Raising a lower bound with batches of operators: H₇⁻ on a triangular lattice with spacing 2.15 Å

H₇⁻, on the sites (0,1), (1,0), (1,1), (1,2), (1,3), (2,1), (2,3) of a triangular lattice (axes at 60°) with spacing 2.15 Å. We keep all 8 electrons, in 7 atom-centred combinations of RHF/cc-pVDZ orbitals. They are 1 = s(H1), 2 = s(H2), 3 = s(H3), 4 = s(H4), 5 = s(H5), 6 = s(H6), 7 = s(H7).

Let a_p and b_p remove an up and a down electron from orbital p, and E_pq = a_p†a_q + b_p†b_q. Then H = Σ h_pq E_pq + ½ Σ (pq|rs) (E_pq E_rs − δ_qr E_ps) is defined by these rounded integrals, with h_pq = h_qp and (pq|rs) = (qp|rs) = (rs|pq). Any others are set to zero. That can drop small repulsion integrals, apart from their mean field, which we add to h. With that and the rounding, this H is only a model of the active space. Energies are in millihartree.
h11 = −1398, h22 = −1391, h33 = −1674, h44 = −1613, h55 = −1411, h66 = −1500, h77 = −1227, h12 = −45, h13 = −42, h14 = 10, h15 = 1, h16 = −2, h17 = −5, h23 = −38, h24 = −4, h26 = 1, h27 = 6, h34 = −39, h35 = 3, h36 = −37, h37 = 1, h45 = −34, h46 = −49, h47 = −7, h56 = −3, h57 = −40, h67 = 4
(11|11) = 595, (11|22) = 242, (11|33) = 239, (11|44) = 143, (11|55) = 94, (11|66) = 128, (11|77) = 73, (22|22) = 608, (22|33) = 244, (22|44) = 126, (22|55) = 83, (22|66) = 144, (22|77) = 71, (33|33) = 654, (33|44) = 242, (33|55) = 124, (33|66) = 249, (33|77) = 94, (44|44) = 598, (44|55) = 246, (44|66) = 236, (44|77) = 144, (55|55) = 615, (55|66) = 142, (55|77) = 246, (66|66) = 599, (66|77) = 123, (77|77) = 572
(12|12) = 4, (13|13) = 3, (23|23) = 3, (34|34) = 3, (36|36) = 5, (45|45) = 5, (46|46) = 2, (57|57) = 5
(11|12) = −9, (11|14) = −7, (11|15) = −3, (11|16) = 13, (11|17) = 7, (11|23) = 4, (11|24) = 2, (11|26) = −3, (11|27) = −2, (11|36) = −5, (22|12) = −10, (22|13) = 5, (22|14) = −4, (22|17) = 2, (22|23) = −8, (22|24) = 12, (22|25) = 3, (22|26) = −2, (22|27) = −8, (22|34) = −5, (22|37) = 2, (22|47) = −2, (33|12) = 4, (33|13) = −7, (33|14) = −2, (33|23) = −11, (33|26) = 2, (33|34) = −8, (33|35) = 3, (33|36) = −17, (33|37) = 2, (33|45) = −3, (33|46) = 6, (44|14) = −6, (44|15) = 2, (44|23) = −5, (44|24) = 11, (44|25) = −3, (44|34) = −5, (44|36) = 3, (44|37) = −2, (44|45) = −12, (44|47) = 9, (44|57) = −5, (44|67) = −2, (55|14) = 2, (55|15) = −4, (55|25) = 3, (55|34) = −3, (55|35) = 4, (55|45) = −14, (55|46) = −2, (55|47) = 4, (55|56) = 5, (55|57) = −16, (55|67) = −2, (66|13) = −7, (66|14) = −2, (66|16) = 13, (66|34) = 4, (66|36) = −12, (66|45) = −2, (66|56) = 4, (66|67) = −5, (77|15) = −2, (77|17) = 6, (77|25) = 3, (77|27) = −6, (77|45) = −4, (77|47) = 9, (77|56) = 2, (77|57) = −11, (77|67) = −4

E₀ is the lowest energy of this finite-basis H for 8 electrons with total spin 0. ⟨H⟩ is linear in the moments γ_pq = ⟨E_pq⟩ and Γ(pq|rs) = ⟨E_pq E_rs⟩ − δ_qr γ_ps, the spin-free one- and two-electron reduced density matrices (RDMs). As H is real, we can take the state to be real, with γ_pq = γ_qp and Γ(pq|rs) = Γ(rs|pq) = Γ(qp|sr). Minimizing ⟨H⟩ over all values of the moments that meet a chosen set of necessary conditions is a semidefinite program, and gives a lower bound (the variational 2-RDM method, or bootstrap).

Our operators are the excitations E_pq, the triplet excitations M_pq = √6 b_p†a_q, the singlet pairs S_pq = b_q a_p + b_p a_q, the triplet pairs T_pq = √6 a_q a_p, the hole pairs S† and T†, and c_p = √2 a_p and c†. The square roots only clear fractions. Averaging a state over all directions of its spin leaves γ and Γ unchanged, so we always do so, for trial states too. Then γ and Γ determine the averages of our operators' products.

The N-representability conditions that we impose are:
- Sum rules, two for the number of electrons and one for the total spin: Σ γ_pp = 8, Σ_r Γ(pq|rr) = 7γ_pq and Σ_r Γ(pr|rq) = −2γ_pq.
- Box bounds: 0 ≤ γ_pp ≤ 2, 0 ≤ Γ(pp|qq) ≤ 4, and any other γ is within ±1 and Γ within ±2.
- ⟨A†A⟩ ≥ 0 for each single operator A above.
- The square O†O has ⟨O†O⟩ ≥ 0 for every real combination O of the operators in a chosen basis, so that their moment matrix ⟨A†B⟩ is positive semidefinite. It has a block for each type of operator, and the constant 1 counts as type E. Complete blocks give the P (S, T), Q (S†, T†) and G (E, M) conditions.

This H is small enough to diagonalize, so we do that first. To make a trial state, we take the main kets of the exact lowest state, and optimize and round their amplitudes. This trial state, which we don't normalize, gives an upper bound. In its kets, pq creates the singlet pair a_p†b_q† + a_q†b_p†, and pp creates a_p†b_p†.
ψ = 10|16 23 44 57⟩ + 8|13 24 57 66⟩ − 8|16 24 33 57⟩ + 7|11 24 36 57⟩ + 7|16 22 34 57⟩ + 6|16 23 45 77⟩ − 6|16 23 47 55⟩ + 5|16 22 44 57⟩ + 5|16 23 44 77⟩ + 4|11 24 57 66⟩ − 4|11 26 44 57⟩ − 3|13 27 55 66⟩ − 3|14 22 57 66⟩ − 3|16 24 33 77⟩ + 3|16 27 33 55⟩ + 2|11 24 33 57⟩ + 2|11 24 36 55⟩ + 2|11 24 36 77⟩ − 2|11 27 36 45⟩ − 2|11 27 36 55⟩ + 2|12 34 57 66⟩ + 2|13 24 55 66⟩ + 2|13 24 55 67⟩ − 2|13 24 56 77⟩ + 2|13 24 66 77⟩ + 2|13 27 44 56⟩ − 2|13 27 45 66⟩ + 2|16 22 34 55⟩ + 2|16 22 34 77⟩ + 2|16 22 44 77⟩ + 2|16 22 45 77⟩ − 2|16 22 47 55⟩ + 2|16 23 44 55⟩ − 2|16 24 33 55⟩ + 2|16 27 33 45⟩ + 2|16 33 44 57⟩ + 2|17 22 36 45⟩ − |11 22 46 57⟩ − |11 23 44 57⟩ + |11 25 46 77⟩ − |11 26 44 77⟩ − |11 27 36 44⟩ − |11 27 45 66⟩ − |11 27 46 55⟩ − |11 27 55 66⟩ − |11 36 44 57⟩ − |11 36 45 77⟩ − |12 33 46 57⟩ − |12 44 57 66⟩ − |12 45 66 77⟩ + |13 25 66 77⟩ − |13 27 44 66⟩ + |16 22 33 57⟩ − |16 22 37 44⟩ + |16 23 55 77⟩ − |16 25 33 77⟩ + |16 27 33 44⟩ + |16 33 45 77⟩ − |16 33 47 55⟩ + |17 22 36 55⟩ − |17 26 34 55⟩ + |24 33 57 66⟩
Its energy is U ≈ −6899.372, and its correlation energy, counted from the determinant of its most occupied natural orbitals, is 261. The orbitals hold 1.17, 1.15, 1.09, 1.25, 1.06, 1.17 and 1.10 electrons, each rounded separately. By the gap we mean U minus the lower bound, and by a gain or loss a rise or fall of the lower bound. We also solve with complete blocks beforehand, and use that bound and E₀ to judge our progress and decide when to stop.

We start with these operators in the basis:
Complete blocks: S, T
The bound is then −8020.

For a large molecule, one solve for each operator is too slow, so here we add batches of up to 6. A candidate is an operator or small group that would give its block a negative eigenvalue at the minimizer, and its square is that of the lowest eigenvector. In each round we shortlist up to 80 candidates, by cheap estimates that use ψ. Choices are made before rounding, and ties or very near ties are broken arbitrarily. Gains, losses and computed bounds follow from the rounded gaps, so a very small gain or loss shows as zero. Moments, matrix entries, weights and other diagnostics are each rounded from unrounded values, so they can disagree in the last digits, or show as zero when small. Numbers are computed in floating point unless they are called proved. Proved bounds are rounded outwards, and the windows between them come from the printed numbers, as do percentages. By the minimizer we mean the optimal moments, taken near their analytic centre if they aren't unique.

If a square averages to −v at the minimizer, forcing it up to zero should raise the bound by about kv²/2, where k is its stiffness. A new operator often gains more than that, since it allows other squares too. One extra solve gives the stiffness of every square: 1/k = gᵀ(∇²Φ)⁻¹g, where g is the gradient of that average with respect to the independent moments, and Φ = −μ Σ log det is the interior-point solver's barrier, summed over the blocks and scalar inequalities, at the central path's point with μ = gap/200.

Candidates can overlap, if they push the minimizer the same way. With C_ij = g_iᵀ(∇²Φ)⁻¹g_j, the overlap of two is C_ij/√(C_ii C_jj), and a batch's joint estimate is the maximum of w·v − wᵀCw/2 over weights w ≥ 0. We fill batches in several ways: by violation per operator, by estimate per operator, by whatever adds most to the joint estimate per operator, and by estimate within each of the two most promising blocks, if that gives a full batch that is new. To offset the factors √6, we divide the violations in blocks M, T and T† by 3 before comparing them. We then solve again for each batch and keep the best. The gains of single candidates and pairs are shown only for comparison, and the pairs are mostly those with the lowest and highest overlaps.

The dual solution is a certificate: it writes ⟨H⟩ as the bound plus nonnegative terms, such as weighted squares. A term's slack is its value in ψ, so the slacks add up to the gap and show where the bound, or ψ, falls short. In a tight certificate, an operator's square can therefore have a large weight only if the operator nearly annihilates ψ. A certificate's split into squares isn't unique, so squares that we quote in different places can come from different splits.

Round 1. The gap is 1121.
Terms with most slack, taking at most one from each block: the square of S57† with weight 60 has 90; the square of T12† with weight 83 has 90; the square of S57 − 0.17 S77 − 0.15 S55 + 0.14 S27 + … with weight 36 has 49.
The off-diagonal moments that lower the minimizer's energy most, relative to ψ, are γ46 = 1 (0.18 in ψ; coefficient −98 in ⟨H⟩, counting every term with this moment), γ12 = 0.99 (0.12 in ψ; coefficient −90 in ⟨H⟩) and γ13 = 0.89 (0.29 in ψ; coefficient −84 in ⟨H⟩).
The candidates in any of the batches:
add | lowest eigenvector of the enlarged matrix | eigenvalue −v | eigenvector's square in ψ | k | kv²/2 | gain
S11†, S12†, S13† | 0.6 S11† + 0.5 S12† + 0.5 S13† | −3.2 | 0.15 | 26 | 133 | 135
S55†, S57† | 0.7 S55† + 0.7 S57† | −1.9 | 0.37 | 48 | 87 | 75
Some pairs of them:
one | other | overlap | gain from both
S11†, S12†, S13† | S55†, S57† | 0.01 | 204
The batches:
filled by | candidates | sum of estimates | joint estimate | gain
most violated | S11†, S12†, S13†; S55†, S57† | 220 | 223 | 204
highest estimates | S11†, S12†, S13†; S55†, S57† | 220 | 223 | 204
best joint estimate | S11†, S12†, S13†; S55†, S57† | 220 | 223 | 204
We keep S11†, S12†, S13†, S55† and S57†. The new certificate has S57† in the square of S57† + 0.59 S55† − 0.13 S12† + 0.09 S11† + …, with weight 37.

Round 2. The gap is 917.
The candidates in any of the batches:
add | eigenvector | −v | in ψ | k | kv²/2 | gain
E11, E22, E44 | 0.8 E44 − 0.5 E22 − 0.4 E11 | −1.2 | 0.24 | 180 | 130 | 72
E22, E44 | 0.7 E22 − 0.7 E44 | −0.80 | 0.21 | 190 | 61 | 29
E33, E55, E77 | 0.7 E33 − 0.5 E55 − 0.5 E77 | −1.7 | 0.25 | 240 | 347 | 178
S22†, S23† | 0.7 S22† + 0.6 S23† + 0.4 S12† + 0.1 S13† + … | −2.1 | 0.29 | 26 | 57 | 57
S27† | 0.6 S11† − 0.5 S27† + 0.4 S12† + 0.3 S13† + … | −1.1 | 0.23 | 10 | 6 | 2
S33† | 0.8 S33† + 0.5 S13† − 0.4 S11† + 0.1 S55† + … | −0.68 | 0.13 | 59 | 14 | 20
S45† | 0.7 S45† + 0.7 S55† + 0.09 S57† − 0.07 S11† + … | −1.9 | 0.18 | 30 | 54 | 55
S47† | 0.6 S47† + 0.5 S57† − 0.4 S11† − 0.3 S12† + … | −1.0 | 0.34 | 15 | 8 | 17
S56† | 0.7 S55† + 0.6 S56† + 0.4 S57† − 0.2 S11† + … | −0.91 | 0.23 | 15 | 6 | 7
S67† | 0.6 S11† − 0.6 S67† + 0.4 S12† + 0.3 S13† + … | −1.0 | 0.21 | 10 | 5 | 3
Some pairs of them:
one | other | overlap | gain from both
E11, E22, E44 | S56† | 0.01 | 83
S22†, S23† | S27† | −0.06 | 60
S45† | S56† | 0.34 | 57
S47† | S67† | 0.36 | 17
The batches:
filled by | candidates | sum of estimates | joint estimate | gain
most violated | S45†; S27†; S22†, S23†; S67†; S47† | 130 | 125 | 117
highest estimates | E33, E55, E77; S45†; E22, E44 | 462 | 464 | 303
best joint estimate | E33, E55, E77; S45†; S22†, S23† | 458 | 472 | 268
block E only | E33, E55, E77; E11, E22, E44 | 477 | 455 | 372
block S† only | S45†; S22†, S23†; S33†; S47†; S56† | 139 | 125 | 123
We keep E11, E22, E33, E44, E55 and E77. The new certificate has E44 in the square of E44 − 0.45 E22 − 0.29 E33 − 0.26 E11 + …, with weight 128.

Round 3. The gap is 545.
Terms with most slack: the square of E44 − 0.62 E33 − 0.48 E22 − 0.27 E11 + … with weight 112 has 47; the square of S57 − 0.87 S55 − 0.15 S47 − 0.15 S45 + … with weight 26 has 36.
The candidates in any of the batches:
add | eigenvector | −v | in ψ | k | kv²/2 | gain
E25 | 0.7 E25 + 0.4 E44 + 0.4 E33 − 0.4 E11 + … | −1.3 | 0.28 | 14 | 12 | 9
E34 | 0.7 E34 + 0.4 E44 − 0.3 E22 − 0.2 E11 + … | −1.4 | 0.50 | 38 | 37 | 41
E35 | 0.7 E35 + 0.5 E44 − 0.4 E22 − 0.3 E77 + … | −1.8 | 0.40 | 16 | 26 | 16
E43 | 0.7 E43 + 0.4 E33 − 0.3 E22 − 0.3 E55 + … | −1.3 | 0.51 | 42 | 35 | 41
E52 | 0.7 E52 + 0.4 E44 − 0.3 E11 + 0.3 E33 + … | −1.5 | 0.33 | 15 | 17 | 12
E53 | 0.7 E53 + 0.5 E44 − 0.3 E22 − 0.3 E77 + … | −1.8 | 0.42 | 16 | 26 | 17
E64 | 0.6 E64 + 0.4 E44 − 0.4 E11 − 0.3 E22 + … | −1.0 | 0.57 | 49 | 25 | 41
E66 | 0.7 E66 − 0.5 E11 − 0.4 E22 + 0.3 E44 + … | −1.2 | 0.17 | 120 | 86 | 49
S22† | 0.8 S22† + 0.5 S12† − 0.3 S13† − 0.2 S11† + … | −0.76 | 0.13 | 49 | 14 | 24
S33† | 0.7 S33† − 0.4 S11† − 0.4 S12† + 0.3 S55† + … | −1.3 | 0.17 | 12 | 10 | 6
S36†, S46†, S66† | 0.6 S66† + 0.5 S36† + 0.5 S46† − 0.1 S11† + … | −3.0 | 0.14 | 17 | 77 | 91
S77† | 0.8 S77† + 0.5 S57† − 0.1 S11† − 0.09 S55† + … | −0.89 | 0.23 | 24 | 10 | 26
c3†, c4†, c5†, c6† | 0.6 c4† + 0.5 c6† + 0.5 c3† + 0.4 c5† | −1.5 | 0.26 | 100 | 113 | 86
Some pairs of them:
one | other | overlap | gain from both
E25 | E52 | 0.98 | 12
E25 | S77† | −0.06 | 35
E35 | E53 | 0.99 | 20
E43 | S33† | 0.03 | 45
The batches:
filled by | candidates | sum of estimates | joint estimate | gain
most violated | E53; E35; E52; E34; E25; E43 | 153 | 56 | 87
highest estimates | E66; E34; E43; E53; E35; E64 | 235 | 125 | 114
best joint estimate | E66; c3†, c4†, c5†, c6†; S22† | 213 | 208 | 152
block S† only | S36†, S46†, S66†; S22†; S33†; S77† | 111 | 105 | 155
We keep S22†, S33†, S36†, S46†, S66† and S77†. The new certificate has S36† in the square of S66† + 0.32 S33† + 0.27 S46† + 0.26 S36† + …, with weight 54, and its cross terms with S36† supply all of the coefficient −74 of γ36 in ⟨H⟩.

Round 4. The gap is 390.
Terms with most slack: the square of E44 − 0.73 E22 − 0.56 E33 + 0.5 E55 + … with weight 70 has 31; the square of T46 − 0.87 T34 + 0.64 T35 − 0.44 T56 + … with weight 3.8 has 22.
Off the diagonal, the energy is lowered most by γ34 = 0.84 (0.33 in ψ; coefficient −78 in ⟨H⟩), γ45 = 0.86 (0.32 in ψ; coefficient −68 in ⟨H⟩), γ23 = 0.84 (0.37 in ψ; coefficient −76 in ⟨H⟩) and γ46 = 0.52 (0.18 in ψ; coefficient −98 in ⟨H⟩).
The candidates in any of the batches:
add | eigenvector | −v | in ψ | k | kv²/2 | gain
E23 | 0.7 E23 + 0.4 E33 − 0.4 E55 − 0.3 E44 + … | −0.82 | 0.43 | 38 | 13 | 20
E32 | 0.7 E32 + 0.5 E22 − 0.3 E55 − 0.3 E44 + … | −1.1 | 0.42 | 38 | 23 | 29
E34 | 0.7 E34 + 0.5 E44 − 0.3 E22 − 0.2 E11 + … | −0.93 | 0.38 | 34 | 15 | 25
E35 | 0.7 E35 + 0.5 E44 − 0.4 E22 − 0.3 E11 + … | −1.3 | 0.35 | 14 | 12 | 12
E37 | 0.7 E37 − 0.4 E22 + 0.4 E55 + 0.4 E44 + … | −1.1 | 0.36 | 10 | 6 | 5
E43 | 0.7 E43 + 0.5 E33 − 0.3 E22 − 0.2 E77 + … | −0.82 | 0.41 | 40 | 13 | 22
E45 | 0.7 E45 + 0.5 E55 − 0.3 E22 − 0.3 E33 + … | −0.83 | 0.37 | 34 | 12 | 14
E53 | 0.7 E53 + 0.5 E44 − 0.4 E22 − 0.3 E11 + … | −1.2 | 0.38 | 14 | 10 | 11
E66 | 0.6 E66 − 0.6 E11 − 0.2 E22 − 0.2 E55 + … | −1.1 | 0.17 | 72 | 44 | 29
S23† | 0.6 S22† + 0.6 S23† + 0.3 S33† + 0.2 S12† + … | −1.6 | 0.18 | 17 | 22 | 23
S24† | 0.7 S24† + 0.5 S22† − 0.4 S33† + 0.2 S12† + … | −1.1 | 0.31 | 21 | 13 | 12
S27† | 0.6 S27† − 0.5 S22† + 0.2 S55† − 0.2 S12† + … | −1.3 | 0.32 | 7.9 | 7 | 5
S34†, S44† | 0.6 S44† + 0.6 S34† + 0.3 S46† + 0.2 S77† + … | −1.8 | 0.09 | 7.2 | 12 | 33
S45† | 0.7 S55† + 0.6 S45† + 0.2 S77† − 0.2 S33† + … | −1.2 | 0.16 | 14 | 10 | 16
T12†, T13† | 0.7 T12† + 0.7 T13† | −2.1 | 0.36 | 7.8 | 17 | 23
Some pairs of them:
one | other | overlap | gain from both
E23 | E32 | 0.82 | 40
E23 | E43 | −0.15 | 40
E35 | E53 | 0.98 | 14
E35 | E66 | 0.01 | 40
The batches:
filled by | candidates | sum of estimates | joint estimate | gain
most violated | S23†; S27†; E35; E53; S45†; E37 | 67 | 47 | 51
highest estimates | E66; E32; S23†; E34; E43; E23 | 130 | 89 | 105
best joint estimate | E66; S23†; E34; S45†; T12†, T13† | 108 | 105 | 106
block E only | E66; E32; E34; E43; E23; E45 | 120 | 92 | 114
block S† only | S23†; S24†; S45†; S27†; S34†, S44† | 64 | 52 | 87
We keep E23, E32, E34, E43, E45 and E66.

Round 5. The gap is 276.2.
The candidates in any of the batches:
add | eigenvector | −v | in ψ | k | kv²/2 | gain
E14 | 0.7 E14 − 0.4 E33 + 0.3 E55 − 0.3 E23 + … | −1.1 | 0.37 | 9.1 | 5.5 | 3.4
E14, E24 | 0.6 E14 + 0.6 E24 − 0.3 E33 + 0.3 E34 + … | −1.7 | 0.33 | 7.7 | 11 | 9.8
E24 | 0.7 E24 + 0.4 E77 − 0.3 E11 + 0.3 E34 + … | −1.1 | 0.46 | 10 | 6.1 | 4.2
E27 | 0.7 E27 + 0.4 E33 + 0.3 E34 − 0.2 E44 + … | −1.2 | 0.56 | 7.3 | 5.3 | 4.1
E36 | 0.6 E36 + 0.5 E44 − 0.4 E34 − 0.2 E22 + … | −0.88 | 0.41 | 16 | 6.2 | 6.6
E41 | 0.7 E41 − 0.4 E33 − 0.3 E23 + 0.3 E55 + … | −1.1 | 0.38 | 8.7 | 5.3 | 2.9
E42 | 0.7 E42 + 0.4 E77 − 0.3 E11 − 0.3 E33 + … | −1.0 | 0.48 | 10 | 5.0 | 3.3
E54 | 0.5 E44 + 0.5 E54 − 0.5 E77 − 0.4 E55 + … | −0.43 | 0.17 | 110 | 10 | 19.7
E64 | 0.6 E64 + 0.5 E33 − 0.3 E22 − 0.3 E77 + … | −0.84 | 0.23 | 21 | 7.4 | 8.9
E72 | 0.7 E72 + 0.4 E33 + 0.4 E43 − 0.2 E44 + … | −1.2 | 0.53 | 6.6 | 4.8 | 3.3
S23† | 0.5 S23† + 0.4 S22† − 0.4 S36† + 0.4 S33† + … | −0.51 | 0.18 | 24 | 3.1 | 4.4
S44† | 0.7 S44† + 0.4 S46† − 0.3 S22† − 0.2 S12† + … | −1.0 | 0.10 | 14 | 7.0 | 12.9
S47† | 0.6 S55† − 0.6 S47† − 0.4 S77† + 0.2 S66† + … | −0.71 | 0.079 | 25 | 6.3 | 7.1
T12†, T13† | 0.8 T12† + 0.7 T13† | −1.0 | 0.38 | 24 | 12 | 7.0
T34†, T36† | 0.7 T36† + 0.7 T34† | −1.6 | 0.35 | 6.4 | 8.2 | 4.8
T45†, T57† | 0.7 T57† − 0.7 T45† | −2.0 | 0.32 | 7.1 | 14 | 10.2
Some pairs of them:
one | other | overlap | gain from both
E14 | E27 | 0.01 | 7.8
E24 | E42 | 0.93 | 6.5
E27 | E72 | 0.96 | 4.6
S23† | T12†, T13† | −0.24 | 15.8
The batches:
filled by | candidates | sum of estimates | joint estimate | gain
most violated | E72; E27; E14; E41; E24; E42 | 32.0 | 15 | 21.2
highest estimates | E54; E64; S44†; T45†, T57†; S47† | 44.7 | 39 | 49.9
best joint estimate | E54; E64; S47†; T12†, T13†; S23† | 38.8 | 44 | 51.6
block E only | E54; E64; E36; E14, E24; E27 | 39.9 | 37 | 48.2
block T† only | T45†, T57†; T12†, T13†; T34†, T36† | 34.2 | 36 | 28.2
We keep E54, E64, S23†, S47†, T12† and T13†. The new certificate has E54 in the square of E44 − 0.84 E77 − 0.79 E55 + 0.35 E54 + …, with weight 53, and its cross terms with E54 supply −29 of the coefficient −68 of γ45 in ⟨H⟩.

Round 6. The gap is 224.6.
Slack in each block or other part of the certificate, leaving out any that rounds to zero: single operators 13, E 52, S 84, S† 13, T 56, T† 7.
Off the diagonal, the energy is lowered most by γ46 = 0.63 (0.18 in ψ; coefficient −98 in ⟨H⟩), γ12 = 0.35 (0.12 in ψ; coefficient −90 in ⟨H⟩), γ36 = 0.53 (0.29 in ψ; coefficient −74 in ⟨H⟩) and γ45 = 0.47 (0.32 in ψ; coefficient −68 in ⟨H⟩).
The candidates in any of the batches:
add | eigenvector | −v | in ψ | k | kv²/2 | gain
E13 | 0.7 E13 + 0.4 E55 − 0.4 E54 + 0.3 E22 + … | −1.0 | 0.32 | 11 | 5.5 | 5.7
E14 | 0.7 E14 + 0.5 E55 − 0.3 E33 − 0.2 E23 + … | −1.1 | 0.31 | 9.0 | 5.4 | 4.5
E15 | 0.7 E15 + 0.4 E66 + 0.3 E34 − 0.3 E55 + … | −1.1 | 0.31 | 5.9 | 3.6 | 2.9
E27 | 0.7 E27 + 0.4 E33 + 0.3 E66 − 0.3 E44 + … | −1.2 | 0.51 | 5.4 | 3.9 | 3.2
E41 | 0.7 E41 + 0.5 E55 − 0.3 E33 − 0.3 E11 + … | −1.0 | 0.39 | 9.0 | 4.5 | 4.5
E53 | 0.7 E53 − 0.4 E44 + 0.3 E66 − 0.3 E23 + … | −0.77 | 0.29 | 12 | 3.6 | 3.4
E72 | 0.7 E72 + 0.4 E33 + 0.3 E66 + 0.3 E43 + … | −1.1 | 0.50 | 5.4 | 3.3 | 2.9
E74 | 0.7 E74 + 0.3 E54 − 0.3 E22 − 0.3 E23 + … | −1.1 | 0.42 | 6.8 | 4.1 | 3.0
S15† | 0.7 S15† − 0.4 S55† − 0.3 S11† − 0.3 S57† + … | −1.2 | 0.16 | 5.7 | 4.1 | 3.7
S16† | 0.7 S16† − 0.5 S33† − 0.4 S23† − 0.2 S22† + … | −0.60 | 0.49 | 16 | 2.9 | 3.3
S24† | 0.7 S24† + 0.4 S66† + 0.3 S46† − 0.3 S47† + … | −0.74 | 0.32 | 15 | 4.1 | 4.4
S27† | 0.6 S27† − 0.4 S22† − 0.4 S77† + 0.3 S55† + … | −1.0 | 0.23 | 7.9 | 4.0 | 4.2
S44† | 0.7 S44† − 0.4 S66† − 0.3 S36† + 0.2 S77† + … | −0.94 | 0.12 | 16 | 7.1 | 6.9
S45† | 0.6 S45† − 0.5 S66† + 0.4 S55† − 0.2 S46† + … | −0.65 | 0.11 | 15 | 3.2 | 6.4
T17† | 0.7 T17† − 0.7 T12† − 0.2 T13† | −1.2 | 0.92 | 2.4 | 1.7 | 1.2
T23† | 0.8 T23† − 0.5 T12† + 0.4 T13† | −1.4 | 0.34 | 7.0 | 6.9 | 4.2
T25† | 0.7 T12† + 0.6 T25† + 0.4 T13† | −1.6 | 0.86 | 2.0 | 2.6 | 0.5
T34†, T46† | 0.8 T46† − 0.6 T34† + 0.07 T12† + 0.06 T13† | −2.2 | 0.31 | 4.9 | 12 | 8.4
T36† | 0.7 T36† − 0.6 T12† − 0.4 T13† | −0.59 | 0.62 | 5.6 | 1.0 | 0.9
Some pairs of them:
one | other | overlap | gain from both
E14 | E41 | 0.90 | 6.0
E27 | E72 | 0.94 | 3.7
E27 | T36† | −0.01 | 4.2
E41 | T36† | −0.22 | 6.5
The batches:
filled by | candidates | sum of estimates | joint estimate | gain
most violated | S15†; E27; E72; E15; E14; E74 | 24.4 | 18 | 15.4
highest estimates | S44†; T23†; E14; T34†, T46†; E13 | 36.9 | 33 | 30.3
best joint estimate | S44†; T23†; T34†, T46†; E41; E53 | 34.1 | 37 | 28.9
block T† only | T23†; T34†, T46†; T25†; T17†; T36† | 24.2 | 23 | 25.4
block S† only | S44†; S15†; S27†; S24†; S45†; S16† | 25.4 | 20 | 29.3
We keep E13, E14, S44†, T23†, T34† and T46†.

Round 7. The gap is 194.3.
Terms with most slack: the square of E44 − 0.58 E22 − 0.48 E11 − 0.32 E33 + … with weight 101 has 20; the square of S33 − 0.89 S11 − 0.67 S22 + 0.65 S12 + … with weight 12 has 12; the square of T45 − 0.34 T47 + 0.19 T56 + 0.19 T24 + … with weight 7.4 has 9.
The candidates in any of the batches:
add | eigenvector | −v | in ψ | k | kv²/2 | gain
E15 | 0.7 E15 + 0.4 E64 − 0.3 E55 + 0.3 E44 + … | −1.0 | 0.40 | 5.3 | 2.7 | 1.9
E27 | 0.6 E27 + 0.3 E33 + 0.3 E66 − 0.3 E11 + … | −1.3 | 0.53 | 5.3 | 4.5 | 3.2
E37 | 0.7 E37 − 0.5 E44 + 0.3 E11 − 0.2 E32 + … | −1.0 | 0.31 | 8.5 | 4.3 | 3.2
E42 | 0.7 E42 + 0.4 E11 − 0.3 E66 + 0.3 E32 + … | −1.0 | 0.46 | 8.0 | 4.0 | 4.1
E46 | 0.5 E46 − 0.4 E55 + 0.3 E33 − 0.3 E11 + … | −0.31 | 0.24 | 73 | 3.5 | 8.0
E61 | 0.6 E61 − 0.4 E45 + 0.4 E77 − 0.4 E22 + … | −1.1 | 0.71 | 4.4 | 2.7 | 1.6
E72 | 0.6 E72 + 0.4 E66 + 0.3 E33 − 0.3 E11 + … | −1.2 | 0.52 | 5.8 | 4.2 | 3.2
E73 | 0.8 E73 − 0.4 E44 − 0.3 E23 + 0.3 E11 + … | −1.1 | 0.51 | 7.7 | 4.7 | 3.6
E74 | 0.7 E74 − 0.3 E14 + 0.3 E11 − 0.3 E22 + … | −1.3 | 0.41 | 4.6 | 3.9 | 4.3
S15† | 0.7 S15† − 0.5 S55† − 0.3 S57† − 0.2 S44† + … | −0.90 | 0.19 | 6.8 | 2.8 | 2.5
S16† | 0.6 S16† + 0.4 S66† − 0.3 S33† − 0.3 S23† + … | −0.60 | 0.37 | 14 | 2.5 | 2.8
S24† | 0.7 S24† − 0.4 S47† + 0.3 S23† + 0.3 S46† + … | −0.66 | 0.26 | 19 | 4.1 | 4.0
S27† | 0.6 S27† − 0.5 S22† + 0.3 S55† − 0.3 S77† + … | −1.0 | 0.22 | 9.0 | 4.5 | 4.1
S45† | 0.6 S55† + 0.5 S45† − 0.4 S66† − 0.3 S46† + … | −0.38 | 0.078 | 28 | 2.0 | 4.2
S56† | 0.7 S56† + 0.5 S55† − 0.3 S44† + 0.3 S66† + … | −0.62 | 0.19 | 8.5 | 1.6 | 1.9
T14† | 0.6 T14† − 0.6 T23† + 0.5 T12† + 0.2 T34† + … | −1.0 | 0.44 | 2.5 | 1.3 | 0.9
T17† | 0.7 T17† − 0.6 T12† + 0.2 T23† + 0.05 T46† + … | −1.4 | 0.90 | 2.1 | 2.1 | 1.0
T26† | 0.6 T26† − 0.6 T46† + 0.4 T12† + 0.3 T34† + … | −1.1 | 0.37 | 2.3 | 1.4 | 0.9
T36† | 0.7 T36† + 0.4 T34† − 0.3 T23† + 0.3 T46† + … | −1.7 | 0.19 | 5.7 | 8.2 | 8.5
T47† | 0.6 T47† + 0.5 T34† − 0.4 T23† − 0.4 T46† + … | −1.0 | 0.31 | 2.7 | 1.4 | 1.1
T56† | 0.6 T23† + 0.6 T56† + 0.3 T13† − 0.3 T12† + … | −1.1 | 0.54 | 1.8 | 1.1 | 0.5
Some pairs of them:
one | other | overlap | gain from both
E27 | E72 | 0.86 | 4.3
E37 | E73 | 0.87 | 4.4
E42 | S27† | −0.05 | 8.7
S16† | T26† | −0.12 | 4.0
The batches:
filled by | candidates | sum of estimates | joint estimate | gain
most violated | E27; E74; E72; E73; E61; E15 | 22.7 | 13 | 14.5
highest estimates | T36†; S27†; E73; E27; E72; S24† | 30.2 | 21 | 20.6
best joint estimate | T36†; S27†; E42; S15†; E37; E46 | 27.3 | 27 | 29.2
block S† only | S27†; S24†; S15†; S16†; S45†; S56† | 17.5 | 16 | 18.3
block T† only | T36†; T17†; T26†; T14†; T47†; T56† | 15.5 | 16 | 14.6
We keep E37, E42, E46, S15†, S27† and T36†.

Round 8. The gap is 165.1.
Off the diagonal, the energy is lowered most by γ12 = 0.30 (0.12 in ψ; coefficient −90 in ⟨H⟩), γ45 = 0.53 (0.32 in ψ; coefficient −68 in ⟨H⟩), γ46 = 0.31 (0.18 in ψ; coefficient −98 in ⟨H⟩) and γ36 = 0.40 (0.29 in ψ; coefficient −74 in ⟨H⟩).
The candidates in any of the batches:
add | eigenvector | −v | in ψ | k | kv²/2 | gain
E25 | 0.6 E25 + 0.4 E13 + 0.3 E14 − 0.3 E44 + … | −1.0 | 0.26 | 5.0 | 2.5 | 2.6
E27 | 0.7 E27 − 0.4 E11 + 0.3 E55 − 0.3 E44 + … | −0.94 | 0.39 | 5.9 | 2.6 | 2.2
E56 | 0.7 E56 − 0.3 E22 + 0.3 E46 − 0.3 E42 + … | −0.89 | 0.42 | 5.3 | 2.1 | 2.1
E61 | 0.6 E61 + 0.4 E77 − 0.4 E22 + 0.3 E42 + … | −0.87 | 0.71 | 4.5 | 1.7 | 1.0
E65 | 0.7 E65 − 0.3 E22 + 0.3 E37 + 0.3 E45 + … | −0.93 | 0.40 | 4.9 | 2.1 | 1.7
E72 | 0.7 E72 − 0.4 E11 + 0.4 E66 − 0.3 E44 + … | −0.89 | 0.52 | 5.7 | 2.3 | 1.7
E76 | 0.6 E76 + 0.4 E33 − 0.3 E44 + 0.3 E22 + … | −0.91 | 0.27 | 4.8 | 2.0 | 1.7
S14† | 0.7 S14† − 0.4 S12† + 0.4 S15† + 0.2 S55† + … | −0.69 | 0.14 | 7.2 | 1.7 | 2.1
S17† | 0.6 S17† − 0.5 S55† + 0.4 S11† + 0.4 S77† + … | −0.87 | 0.16 | 10 | 3.8 | 4.4
S25† | 0.7 S25† + 0.4 S22† + 0.3 S55† + 0.3 S27† + … | −0.83 | 0.14 | 4.9 | 1.7 | 1.5
S35† | 0.7 S35† + 0.4 S55† + 0.3 S15† − 0.3 S44† + … | −0.56 | 0.16 | 10 | 1.6 | 1.8
S45† | 0.5 S55† + 0.5 S45† + 0.3 S44† − 0.3 S46† + … | −0.33 | 0.13 | 26 | 1.4 | 3.1
S56† | 0.7 S56† + 0.4 S55† + 0.4 S66† + 0.3 S46† + … | −0.86 | 0.17 | 7.3 | 2.7 | 2.0
Some pairs of them:
one | other | overlap | gain from both
E27 | E72 | 0.83 | 2.6
E56 | E65 | 0.61 | 2.9
E61 | S14† | −0.04 | 3.1
S45† | S56† | −0.10 | 5.3
The batches:
filled by | candidates | sum of estimates | joint estimate | gain
most violated | E25; E27; E65; E76; E56; E72 | 13.6 | 9.1 | 10.2
highest estimates | S17†; S56†; E27; E25; E72; E65 | 16.0 | 13 | 13.0
best joint estimate | S17†; E27; S56†; E25; E61; S14† | 15.0 | 15 | 13.0
block S† only | S17†; S56†; S14†; S25†; S35†; S45† | 12.9 | 13 | 15.1
We keep S14†, S17†, S25†, S35†, S45† and S56†. The new certificate has S45† in the square of S44† + 0.8 S55† + 0.52 S45† + 0.25 S77† + …, with weight 11, and its cross terms with S45† supply −42 of the coefficient −68 of γ45 in ⟨H⟩.

With 47 operators added, the bound is −7049.4 and the gap is 150.0. We stop here to keep the program small.

To judge what completing one block would gain, we can add up kv²/2 over the negative eigenvectors that it would have at the last minimizer:
block | lowest eigenvalue | Σ kv²/2 | gain
E | −2.3 | 32 | 48.9
M | −2.6 | 22 | 22.4
S† | −0.94 | 7.0 | 10.7
T† | −2.6 | 11 | 16.8
Completing every block, which gives all of P, Q and G, would leave a gap of 85.8. Adding the T1 and T2 conditions as well, ⟨O†O + OO†⟩ ≥ 0 for every cubic O, would leave 34.0.

The sum-of-squares certificate for the conditions that we chose, rounded to rational numbers and verified in exact arithmetic, proves E₀ ≥ −7049.4. These are some of its main squares:
weight | operator | slack
99 | E44 − 0.41 E22 − 0.3 E11 − 0.2 E43 + … | 15
70 | E33 − 0.66 E55 − 0.6 E77 + 0.21 E43 + … | 12
33 | S33 − 0.42 S36 + 0.27 S66 − 0.2 S23 + … | 8
25 | S22 − 0.58 S12 + 0.39 S11 − 0.38 S23 + … | 8
25 | S66 − 0.43 S36 − 0.32 S46 + 0.28 S16 + … | 7
22 | S55 − 0.72 S57 + 0.71 S77 − 0.38 S45 + … | 6

With the trial state, we have proved −7049.4 ≤ E₀ ≤ −6899.3, a window of 150.1, or 58% of ψ's correlation energy. Our earlier diagonalization gave E₀ ≈ −6927.2, so the lower bound is off by 122.2 and the upper by 27.9.